Two-sided bounds on the three lowest singlet M = 1 levels of charges −1, −1, +6 with masses 1, 1, ∞ in a plane

Particles 1, 2 and 3 have charges −1, −1, +6 and masses 1, 1, ∞, and move in a continuous plane, with 1/r potentials. The first two are identical, with spin ½. With ħ = 1,
H = p₁²/2 + p₂²/2 − 6/r₁ − 6/r₂ + 1/r₁₂,
where r₁ and r₂ are measured from particle 3.
The singlet M = 1 sector has angular momentum 1 and symmetry in the positions of 1 and 2. Its continuum starts at E∞ = −72, the 1s energy of the pair (1, 3). Enclose its lowest levels E₁ ≤ E₂ ≤ E₃, relative to the binding energies Bₖ = E∞ − Eₖ.

Bounds and the final ranges are rounded outwards (lower ends down, upper ends up). Gaps, shortfalls and percentages in the text come from the printed numbers, unless stated otherwise.

Dropping the repulsion. Removing the positive term 1/r₁₂ lowers every level and leaves the hydrogenic energies −18/(n₁ − ½)² − 18/(n₂ − ½)², of which those with both particles above 1s lie in the continuum. So E₁ ≥ −80.000 (1s2p), E₂ ≥ −74.880 (1s3p), E₃ ≥ −73.470 (1s4p) and E₄ ≥ −72.889 (1s5p). These products are symmetrized. The radial functions begin 1s ∝ exp(−12r), 2p ∝ r exp(−4r), 3p ∝ r(1 − 1.6r) exp(−2.4r), 4p ∝ r(1 − (16/7)r + 0.980r²) exp(−(12/7)r) and 5p ∝ r(1 − (8/3)r + (16/9)r² − 0.316r³) exp(−(4/3)r).

Bazley's projection. Part of the repulsion can be put back: summed over the lowest j of these states, Cauchy–Schwarz gives 1/r₁₂ ≥ Σ |m⟩(D⁻¹)ₘₙ⟨n| with Dₘₙ = ⟨m|r₁₂|n⟩. For 1s2p, 1s3p, 1s4p and 1s5p,
D ≈ [0.502, −0.185, −0.0797, −0.0485; −0.185, 1.50, −0.456, −0.190; −0.0797, −0.456, 3.00, −0.836; −0.0485, −0.190, −0.836, 5.00],
D⁻¹ ≈ [2.13, 0.305, 0.117, 0.0518; 0.305, 0.753, 0.138, 0.0546; 0.117, 0.138, 0.377, 0.0694; 0.0518, 0.0546, 0.0694, 0.214],
whose diagonal keeps 72%, 74%, 74% and 70% of their mean repulsions 2.97, 1.02, 0.512 and 0.307. Adding such a matrix, unrounded, to the j energies and diagonalizing gives the bounds below, for some of the j tried. States left out keep their energies, and are named in brackets where they set a bound.
j | up to | E₁ ≥ | E₂ ≥ | E₃ ≥ | E₄ ≥
1 | 1s2p | −78.006 | −74.880 (1s3p) | −73.470 (1s4p) | −72.889 (1s5p)
2 | 1s3p | −77.929 | −74.165 | −73.470 (1s4p) | −72.889 (1s5p)
3 | 1s4p | −77.907 | −74.136 | −73.098 | −72.889 (1s5p)
4 | 1s5p | −77.898 | −74.126 | −73.085 | −72.659
5 | 1s6p | −77.893 | −74.122 | −73.080 | −72.653
9 | 1s10p | −77.886 | −74.116 | −73.075 | −72.648

Temple and Lehmann. Take the bound on E₄ as ρ = −72.648. No level lies between E₃ and ρ, so (H − E₃)(H + 72.648) ≥ 0. Any ψ with ⟨H⟩ < −72.648 and variance σ² then gives E₃ ≥ ⟨H⟩ − σ²/(−72.648 − ⟨H⟩). Temple's bound uses the third Rayleigh–Ritz function, and Lehmann's the function that maximizes the right-hand side, among
ψ = [w₂P(Ω) + w₁P(Ω − 2)] exp(−12r₁ − 1.4r₂) + w₂P(Ω − 2) exp(−14r₁ − 14r₂) + (1 ↔ 2),
where wⱼ = xⱼ + iyⱼ, and each P(n) is a polynomial of degree n in r₁, r₂, r₁₂ (absent for n < 0). In a plane 1/r isn't square-integrable, so ‖Hψ‖ is finite only if the poles cancel. P is therefore restricted so that each term has the logarithmic slopes −12 in r₁, −12 in r₂ and 1 in r₁₂ at every contact where it doesn't vanish. The first that qualifies is, to three digits,
w₂(1 + r₁₂) exp(−12r₁ − 1.4r₂) + (1 ↔ 2).
For φ = w₂ exp(−12r₁ − 1.4r₂), with θᵢ the angle at particle i,
Hφ/φ ≈ −72.98 − 3.9/r₂ + 1/r₁₂,
[H, r₁₂]φ/φ ≈ −2/r₁₂ + 12 cos θ₁ + 1.4 cos θ₂ + w₁/(w₂r₁₂),
so a factor 1 + r₁₂ cancels φ's pole at r₁₂ = 0. The table gives the Ritz upper bound, that function's variance, the two lower bounds, and the gap from Lehmann to Ritz.
Ω | terms | Ritz | σ² | Temple | Lehmann | gap/B₃ | seconds
2 | 5 | −72.2 | 143 | – | – | – | 0.2
3 | 13 | −72.96 | 8.72 | −101 | −73.30 | 0.34 | 0.4
4 | 34 | −72.99 | 3.71 | −84 | −73.12 | 0.13 | 0.8
5 | 69 | −73.004 | 1.08 | −76.1 | −73.077 | 0.072 | 1
6 | 121 | −73.006 | 0.241 | −73.68 | −73.059 | 0.053 | 2
7 | 193 | −73.007 | 0.0429 | −73.13 | −73.026 | 0.019 | 3
8 | 288 | −73.0074 | 0.00672 | −73.027 | −73.0108 | 0.0034 | 8
Up to Ω = 2 the Ritz value exceeds −72.648, so no lower bound is given. Interval arithmetic certifies −73.0108 ≤ E₃ ≤ −73.0074, and the upper bound gives the scale B₃ ≈ 1.007.

Where the slack in E₃ is. By quadrature, each range of the larger distance holds these shares of the Ritz function's probability and variance:
max(r₁, r₂) | probability at Ω = 6 | σ² at Ω = 3 | σ² at Ω = 6
below 0.02 | < 0.1% | < 0.1% | 1.8%
0.02 to 0.3 | 1.0% | 7.9% | 34.8%
0.3 to 4 | 58.9% | 88.2% | 58.2%
4 to 9 | 40.1% | 3.9% | 4.1%
above 9 | < 0.1% | < 0.1% | 1.1%

Level 2. The lower bound on E₃, rounded down, now serves as ρ = −73.011, with
ψ = [w₂P(Ω) + w₁P(Ω − 2)] exp(−12r₁ − 3.4r₂) + w₂P(Ω − 2) exp(−14r₁ − 14r₂) + (1 ↔ 2). Its first term has Hφ/φ ≈ −77.78 − 0.9/r₂ + 1/r₁₂.
Ω | terms | Ritz | σ² | Temple | Lehmann | gap/B₂ | seconds
2 | 5 | −73.466 | 23.3 | −125 | −78.2 | 2.4 | 0.09
3 | 13 | −73.878 | 2.65 | −77.0 | −75.1 | 0.62 | 0.2
4 | 34 | −73.954 | 0.470 | −74.46 | −74.036 | 0.042 | 0.4
5 | 69 | −73.9632 | 0.127 | −74.10 | −73.9714 | 0.0042 | 0.6
6 | 121 | −73.96432 | 0.0117 | −73.977 | −73.96488 | 2.9e-4 | 1
7 | 193 | −73.964428 | 0.00157 | −73.9661 | −73.964512 | 4.3e-5 | 3
8 | 288 | −73.964437 | 1.46e-4 | −73.96460 | −73.964462 | 1.3e-5 | 8
So −73.964462 ≤ E₂ ≤ −73.964437, and the upper bound gives the scale B₂ ≈ 1.964.

Lehmann's bound on E₂ at Ω = 6, with other proved values of ρ, each rounded down, and its shortfall from the upper bound −73.964437:
level that ρ bounds, and how | ρ | E₂ ≥ | shortfall/B₂
E₃, no repulsion | −73.47 | −73.96579 | 6.9e-4
E₃, Bazley, j = 9 | −73.075 | −73.96498 | 2.8e-4
E₃, as above | −73.011 | −73.96488 | 2.3e-4

Level 1. The lower bound on E₂, rounded down, now serves as ρ = −73.97, with
ψ = [w₂P(Ω) + w₁P(Ω − 2)] exp(−12r₁ − 5.6r₂) + w₂P(Ω − 2) exp(−14r₁ − 14r₂) + (1 ↔ 2). Its first term has Hφ/φ ≈ −87.68 + 2.4/r₂ + 1/r₁₂.
Ω | terms | Ritz | σ² | Temple | Lehmann | gap/B₁ | seconds
1 | 1 | −75.79 | 57.9 | −108 | −108 | 6.0 | 0.04
2 | 5 | −77.26 | 7.26 | −79.5 | −78.24 | 0.18 | 0.06
3 | 13 | −77.378 | 1.07 | −77.70 | −77.49 | 0.021 | 0.09
4 | 34 | −77.3876 | 0.0829 | −77.412 | −77.3964 | 0.0016 | 0.2
5 | 69 | −77.38805 | 0.00520 | −77.3896 | −77.38881 | 1.4e-4 | 0.5
6 | 121 | −77.38807 | 7.42e-4 | −77.38829 | −77.38821 | 2.6e-5 | 1
7 | 193 | −77.388073 | 1.95e-4 | −77.388131 | −77.388113 | 7.4e-6 | 3
8 | 288 | −77.3880733 | 8.15e-5 | −77.388098 | −77.388090 | 3.1e-6 | 8
At Ω = 3, by the unrounded values, Lehmann gives up about 0.017 in ⟨H⟩ to cut σ² from 1.07 to 0.413. So −77.388090 ≤ E₁ ≤ −77.3880733, and the upper bound gives the scale B₁ ≈ 5.388.

What mattered for E₁. With the space at Ω = 6 restricted in one way at a time, the unrounded bounds lie this far from the unrounded Ritz value at Ω = 8, in units of B₁:
restriction | terms | Ritz above | Lehmann below
full space | 121 | 1.9e-7 | 2.4e-5
without exp(−14r₁ − 14r₂) | 96 | 5.3e-6 | 6.8e-4
only the factor w₂ | 96 | 2.0e-7 | 2.6e-5
Lifting the cusp conditions, at the price of an infinite variance, takes the Ritz excess from 7.7e-5 to 3.0e-5 at Ω = 4 (55 terms), from 3.6e-6 to 1.6e-6 at Ω = 5 (96 terms) and from 1.9e-7 to 8.6e-8 at Ω = 6 (154 terms).

Bazley's slack. At j = 9, with an eigenvector of about 0.996 1s2p − 0.083 1s3p − 0.025 1s4p − 0.012 1s5p + …, the bound E₁ ≥ −77.886 falls short of the best upper bound by 0.092 B₁. By the unrounded bounds, adding the single state 2s2p recovers 0.46% of the shortfall and 2s3p 0.039%. Adding 2p3s recovers under 0.001%. These gains needn't add, and these states together recover 0.56%.

What follows. Far out, the outer particle feels −5/r, so B = 12.5/ν² defines an effective quantum number ν. The last 3 columns show how far each lower bound falls short of the best upper one, divided by that level's scale.
k | Bₖ | ν | no repulsion | Bazley | Lehmann
1 | 5.3880733 to 5.3880900 | 1.523 to 1.524 | 0.48 | 0.092 | 3.1e-6
2 | 1.964437 to 1.964462 | 2.522 to 2.523 | 0.47 | 0.077 | 1.3e-5
3 | 1.0074 to 1.0108 | 3.516 to 3.523 | 0.46 | 0.067 | 0.0034